Classical Heisenberg spins on the hexagonal lattice of chains, with J₁, J₂, J₃, J₄ and J₅

The infinite hexagonal lattice of chains consists of the integer points (x, y, z), with metric R² = 3x² + 3xy + 3y² + 2z². Each site has a classical unit vector S in three dimensions, and H = Σ J Sᵢ·Sⱼ, counting each pair once, with couplings labelled by symmetry class.

class | R² | example | pairs per site
1 | 2 | (0,0,0) to (0,0,1) | 1
2 | 3 | (0,0,0) to (1,0,0) | 3
3 | 5 | (0,0,0) to (1,0,1) | 6
4 | 8 | (0,0,0) to (0,0,2) | 1
5 | 9 | (0,0,0) to (1,1,0) | 3

Bound the ground-state energy per site, E₀, for (J₁, J₂, J₃, J₄, J₅) = (20, 2, 1, 1, −2), (12, 8, 5, 2, 3), (3, −1, 1, −1, 1) and (6, 3, 1, 5, 3).

Decimal bounds are rounded outwards (lower ones down, upper ones up). Gaps come from the printed bounds.

The Luttinger–Tisza method relaxes |S| = 1 on every site to ⟨|S|²⟩ = 1 on average. The energy is then a quadratic form in Fourier modes, so E₀ ≥ min λ(k), where λ is Λ = ½ Σ J e^(ik·r), summed over the separations r. Here k·r = ux + vy + wz.
Λ = J₁ cos w + J₂(cos u + cos(u−v) + cos v) + 2J₃(cos u cos w + cos u cos v cos w + sin u sin v cos w + cos v cos w) + J₄ cos 2w + J₅(cos(2u−v) + cos(u+v) + cos(u−2v))

Symmetric points of the zone give:
k₁ = (0°, 0°, 0°): J₁ + 3J₂ + 6J₃ + J₄ + 3J₅
k₂ = (180°, 0°, 0°): J₁ − J₂ − 2J₃ + J₄ − J₅
k₃ = (0°, 0°, 180°): 3J₂ + J₄ + 3J₅ − J₁ − 6J₃
k₄ = (120°, −120°, 0°): (2J₁ − 3J₂ − 6J₃ + 2J₄ + 6J₅)/2
k₅ = (180°, 0°, 180°): 2J₃ + J₄ − J₁ − J₂ − J₅
k₆ = (−120°, 120°, 180°): (6J₃ + 2J₄ + 6J₅ − 2J₁ − 3J₂)/2

For (20, 2, 1, 1, −2), in terms of each class's mean C = ⟨Sᵢ·Sⱼ⟩, the energy per site is E = 20C₁ + 6C₂ + 6C₃ + C₄ − 6C₅ ≥ −39. A squared sum of the spins a, b, c, … of a cluster is never negative, and averaging it over the cluster's symmetry images constrains these means. Brackets give the classes of its pairs. Elaborate squares can do better than simple ones, but are listed only where they match the best bound from λ.
On the straight row a (0,0,0), b (0,0,1), c (0,0,2) [ab, bc in class 1; ac in 4], ⟨|a + 2b + c|²⟩ = 6 + 8C₁ + 2C₄, so L₁ = 3 + 4C₁ + C₄ ≥ 0.
On the rectangle a (0,0,0), b (1,0,0), c (0,0,1), d (1,0,1) [ac, bd in 1; ab, cd in 2; ad, bc in 3], ⟨|a + b + c + d|²⟩ = 4 + 4C₁ + 4C₂ + 4C₃, so L₂ = 1 + C₁ + C₂ + C₃ ≥ 0. So E + 25 = L₁ + 6L₂ + 10(1 + C₁) + 6(1 − C₅) ≥ 0.
In floating point, λ = 27, 19, −25, 9, −17, −25 at the symmetric points. The least found is −25, at k₃ and k₆.
Coplanar spins at azimuth k·r on the site at r, with k = (−120°, 120°, 180°), all at polar angle 90° (as whenever none is given), have C = (−1, −1/2, 1/2, 1, 1) and E = −25. So E₀ = −25. Relative to the size of the upper bound, the gaps were 56% (bonds) and 0 (squares). The lower bound used only ⟨|S|²⟩ = 1, so it holds for every mode. The uniform mode has eigenvalue 27, so at magnetization M, E ≥ −25 + 52M², and a field h ≥ 104, which adds −hM, saturates the spins.

For (12, 8, 5, 2, 3), E = 12C₁ + 24C₂ + 30C₃ + 2C₄ + 9C₅ ≥ −77.
On a (1,−1,0), b (−1,0,0), c (0,0,0), d (0,1,0), e (0,0,1) [ce in 1; ac, bc, cd in 2; ae, be, de in 3; ab, ad, bd in 5], L₃ = ⟨|a + b + c + d + e|²⟩ = 5 + 2C₁ + 6C₂ + 6C₃ + 6C₅ ≥ 0.
On a (0,0,0), b (1,0,0), c (0,1,0), d (0,0,1), e (1,0,1), f (0,1,1) [ad, be, cf in 1; ab, ac, bc, de, df, ef in 2; ae, af, bd, bf, cd, ce in 3], ⟨|a + b + c + d + e + f|²⟩ = 6 + 6C₁ + 12C₂ + 12C₃, so L₄ = 1 + C₁ + 2C₂ + 2C₃ ≥ 0.
On a (0,0,−1), b (1,−1,0), c (−1,0,0), d (0,0,0), e (0,1,0), f (0,0,1) [ad, df in 1; bd, cd, de in 2; ab, ac, ae, bf, cf, ef in 3; af in 4; bc, be, ce in 5], ⟨|a + b + c + d + e + f|²⟩ = 6 + 4C₁ + 6C₂ + 12C₃ + 2C₄ + 6C₅, so L₅ = 3 + 2C₁ + 3C₂ + 6C₃ + C₄ + 3C₅ ≥ 0.
On a (0,0,0), b (1,0,0), c (0,1,0), d (1,1,0), e (1,0,1), f (0,1,1) [be, cf in 1; ab, ac, bc, bd, cd, ef in 2; ae, af, bf, ce, de, df in 3; ad in 5], ⟨|a + b + c + d + e + f|²⟩ = 6 + 4C₁ + 12C₂ + 12C₃ + 2C₅, so L₆ = 3 + 2C₁ + 6C₂ + 6C₃ + C₅ ≥ 0. So E + 79/5 = (2/5)L₃ + 6L₄ + 2L₅ + (3/5)L₆ ≥ 0.
Here λ = 77, −7, −7, −4, −11, 2 at the symmetric points. A numerical search suggests the line k = (q, 0, 180°). Along it, with t = cos q, λ = 6t² + 2t − 15, which is least at t = −1/6, where it is −91/6. The least found is −91/6, at k = (99.6°, 0°, 180°). A grid of N steps along each reciprocal period misses at most B(2π/N)²/8, where B sums bounds on Λ's second derivatives in those phases. With B = 158, the grids N = 8, 64, 8192 (refined only where needed, in interval arithmetic) have the least λ = −15, −15.1618, −15.16667, and so prove E₀ ≥ −27.2, −15.36, −15.1667, in 0.2 s.
Coplanar spins with k = (99.6°, 0°, 180°) have C = (−1, 0.22215, −0.22215, 1, −0.42597) and E ≤ −15.1666. So −15.1667 ≤ E₀ ≤ −15.1666. The gaps were 408% (bonds), 4.2% (squares) and 0.00066% (Luttinger–Tisza, all from the grid and rounding).

For (3, −1, 1, −1, 1), E = 3C₁ − 3C₂ + 6C₃ − C₄ + 3C₅ ≥ −16.
On the tetrahedron a (0,0,0), b (0,1,0), c (1,1,0), d (1,0,1) [ab, bc in 2; ad, bd, cd in 3; ac in 5], ⟨|a − b + c + d|²⟩ = 4 − 4C₂ + 2C₃ + 2C₅, so L₇ = 2 − 2C₂ + C₃ + C₅ ≥ 0. So E + 10 = (3/2)L₄ + 3L₇ + (3/2)(1 + C₁) + (1 − C₄) ≥ 0.
Here λ = 8, 0, −10, 7/2, −2, 7/2 at the symmetric points. The least found is −10, at k₃.
Collinear spins with k = (0°, 0°, 180°) have C = (−1, 1, −1, 1, 1) and E = −10. So E₀ = −10. The gaps were 60% (bonds) and 0 (squares).

For (6, 3, 1, 5, 3), E = 6C₁ + 9C₂ + 6C₃ + 5C₄ + 9C₅ ≥ −35.
On the sites of L₁, L₈ = ⟨|a + b + c|²⟩ = 3 + 4C₁ + 2C₄ ≥ 0.
On the centred triangle a (1,−1,0), b (−1,0,0), c (0,0,0), d (0,1,0) [ac, bc, cd in 2; ab, ad, bd in 5], ⟨|a + b + c + d|²⟩ = 4 + 6C₂ + 6C₅, so L₉ = 2 + 3C₂ + 3C₅ ≥ 0. So E + 12 = L₅ + L₈ + 2L₉ + 2(1 + C₄) ≥ 0.
Here λ = 35, 3, 11, 25/2, −5, 13/2 at the symmetric points. The least found is −80/7, at k = (158.2°, 0°, 102.4°). With B = 88, the grids N = 8, 64, 8192 have the least λ = −11, −11.4244, −11.42857, and so prove E₀ ≥ −17.8, −11.54, −11.4286, in 0.3 s.
Coplanar spins with k = (158.2°, 0°, 102.4°) have C = (−0.214735, −0.285657, 0.061341, −0.907777, −0.377600) and E ≤ −11.4285. So −11.4286 ≤ E₀ ≤ −11.4285. The gaps were 206% (bonds), 5.0% (squares) and 0.00088% (Luttinger–Tisza, all from the grid and rounding).